The occupation of 2bg in trans-azomethane from energy bounds alone

trans-Azomethane, C₂H₆N₂, has the SMILES C/N=N/C, whose order numbers its heavy atoms. The conformer taken has these (x, y, z) in Å and their images under x → −x and (y, z) → (−y, −z): C1 (0, 0.10, −1.80), N2 (0, −0.45, −0.43), H on C1 (−0.89, 0.73, −1.96), H on C1 (0, −0.73, −2.51). Ĥ is the Coulomb Hamiltonian of 10 electrons (22 more are frozen) in 9 orbitals: 1bg² 6ag² 6bu² 2au² 7ag² of Hartree–Fock (RHF) in cc-pVDZ, and the span of their 4 most occupied MP2 natural virtuals. Its rounded integrals define a finite-basis problem, not the continuum one. Energies are in mEh, with totals counted from E(RHF) = −188.077 Eh. The Fock levels are 1bg −569 (45% on H), 6ag −537 (38% on H), 6bu −518 (35% on H), 2au −436, 7ag −372, 2bg 247, 7bu 600, 8ag 789 and 8bu 924. Percentages are uncertified weights of orbitals on atoms (all H together) and, below, of vectors in excitations i → a of the RHF determinant (only the largest are listed).

ψ is the lowest of 1374 ¹Ag states (in C₂h), and A is the occupation of 2bg, the number of electrons in that orbital. Operators are projected on these states. Enclose ⟨A⟩ in ψ from the concavity of the lowest energy of Ĥ + λA, using a sharp floor under the second level and these trial states, found anew at each λ in fixed orbitals: configuration interaction truncated by excitation rank. Bounds are rounded outwards. Widths are taken from the printed bounds; other table entries, intermediate steps and diagnostics use unrounded values.

As exceptions, the worked example's bounds on ⟨A⟩, its δ, each λ* and ratios quoted in the text come from the printed numbers. The Ritz bound U is rounded up, and Temple's L down.

The RHF value is 0. A's spectrum lies between A₋ = 0 and A₊ = 2. With ψ as a trial state, the lowest ¹Ag level of Ĥ + λA obeys E₀(λ) ≤ E₀(0) + λ⟨A⟩. So ⟨A⟩ is enclosed by a Ritz bound U ≥ E₀(0) and Temple's L = E − σ²/(β − E) ≤ E₀(±λ), where E and σ are a trial state's mean energy and spread. β is the second level (at λ = 0, 98% 7ag² → 2bg²) rounded down, and is proved by an untimed Cholesky factorization after lifting the lowest state. λ is in mEh.

CISDT (277 functions) has U = −41.09. At λ = 200, L = −34.934 − 36.593²/(703 + 34.934) ≈ −36.75, so ⟨A⟩ ≥ (−36.75 + 41.09)/200 ≈ 0.02. At λ = −100, L = −46.598 − 46.835²/(243 + 46.598) ≈ −54.18, so ⟨A⟩ ≤ (−41.09 + 54.18)/100 ≈ 0.14.
λ | E | σ | β | L | ⟨A⟩
−500 | −555.51 | 65.9 | −292 | −572.00 | ≤ 1.07
−200 | −57.24 | 55.6 | 45 | −87.52 | ≤ 0.24
−100 | −46.60 | 46.8 | 243 | −54.18 | ≤ 0.14
−50 | −43.51 | 44.1 | 343 | −48.56 | ≤ 0.15
−20 | −42.00 | 42.8 | 402 | −46.13 | ≤ 0.26
0 | −41.10 | 42.0 | 442 | −44.76 | –
50 | −39.15 | 40.3 | 541 | −41.95 | ≥ −0.02
100 | −37.52 | 38.9 | 605 | −39.88 | ≥ 0.01
200 | −34.93 | 36.6 | 703 | −36.75 | ≥ 0.02
500 | −30.02 | 32.2 | 787 | −31.29 | ≥ 0.01
1000 | −25.67 | 28.3 | 795 | −26.65 | ≥ 0.01

Summed over excited states, the uncertified curvature −E₀″(0) is χ = 2×0.0657²/484 (98% 7ag² → 2bg²) + 2×0.151²/782 (37% 2au² → 2bg²) + 2×0.137²/785 (57% 6ag 7ag → 2bg²) + 2×0.114²/804 (48% 6bu → 7bu) + … ≈ 0.000188. If the uncertainty δ = U − L(0) = 3.67 and χ stayed constant, ±λ would give a width of 2δ/λ + χλ, which is least, 0.074, at λ* = √(7.34/0.000188) ≈ 200. At the two best λ, though, E − L is 1.8 and 7.6. Of the actual 0.12, rounding aside, about 69% comes from the errors of L, 23% from curvature and the rest from the error of U. Upper bounds E cannot replace L: doing so at λ = ±10 would claim [0.04219, 0.04399], and miss the true 0.04459.

For each trial space, trying round λ in a range set by λ*, the excitation gap and A's spread, and with the width in units of 0.0446, the distance from RHF's 0 to the uncertified true 0.0446:
trial | dimension | ms each | δ | λ* | best λ tried | lower | upper | width
RHF | 1 | <0.1 | 140 | 1200 | 2000, −100 | A₋ | A₊ | 45
CISD | 67 | 0.5 | 6.0 | 250 | 500, −100 | 0.01 | 0.19 | 4.0
CISDT | 277 | 3 | 3.7 | 200 | 200, −100 | 0.02 | 0.14 | 2.7
CISDTQ | 720 | 25 | 0.073 | 28 | ±20 | 0.039 | 0.051 | 0.27
CISDTQ5 | 1119 | 130 | 0.013 | 12 | ±10 | 0.0424 | 0.0470 | 0.10

From CISDT to CISDTQ5, δ shrinks 280-fold and the width 26-fold. The largest changes of occupation from RHF are 2au −0.041, 7ag −0.017, 2bg +0.045, 8ag +0.007 and 8bu +0.008 (uncertified).

Varying N2–N3 (moving its two sides rigidly), with new orbitals but λ kept near its best value above, CISDTQ5 gives:
N2–N3 | RHF value | β − U | δ | λ | lower | upper
1.24 Å | 0 | 484 | 0.013 | ±10 | 0.0424 | 0.0470
1.40 Å | 0 | 405 | 0.13 | ±20 | 0.081 | 0.104
1.50 Å | 0 | 361 | 0.37 | 50, −20 | 0.106 | 0.158

So ⟨A⟩ rises at each step from 1.24 Å to 1.50 Å.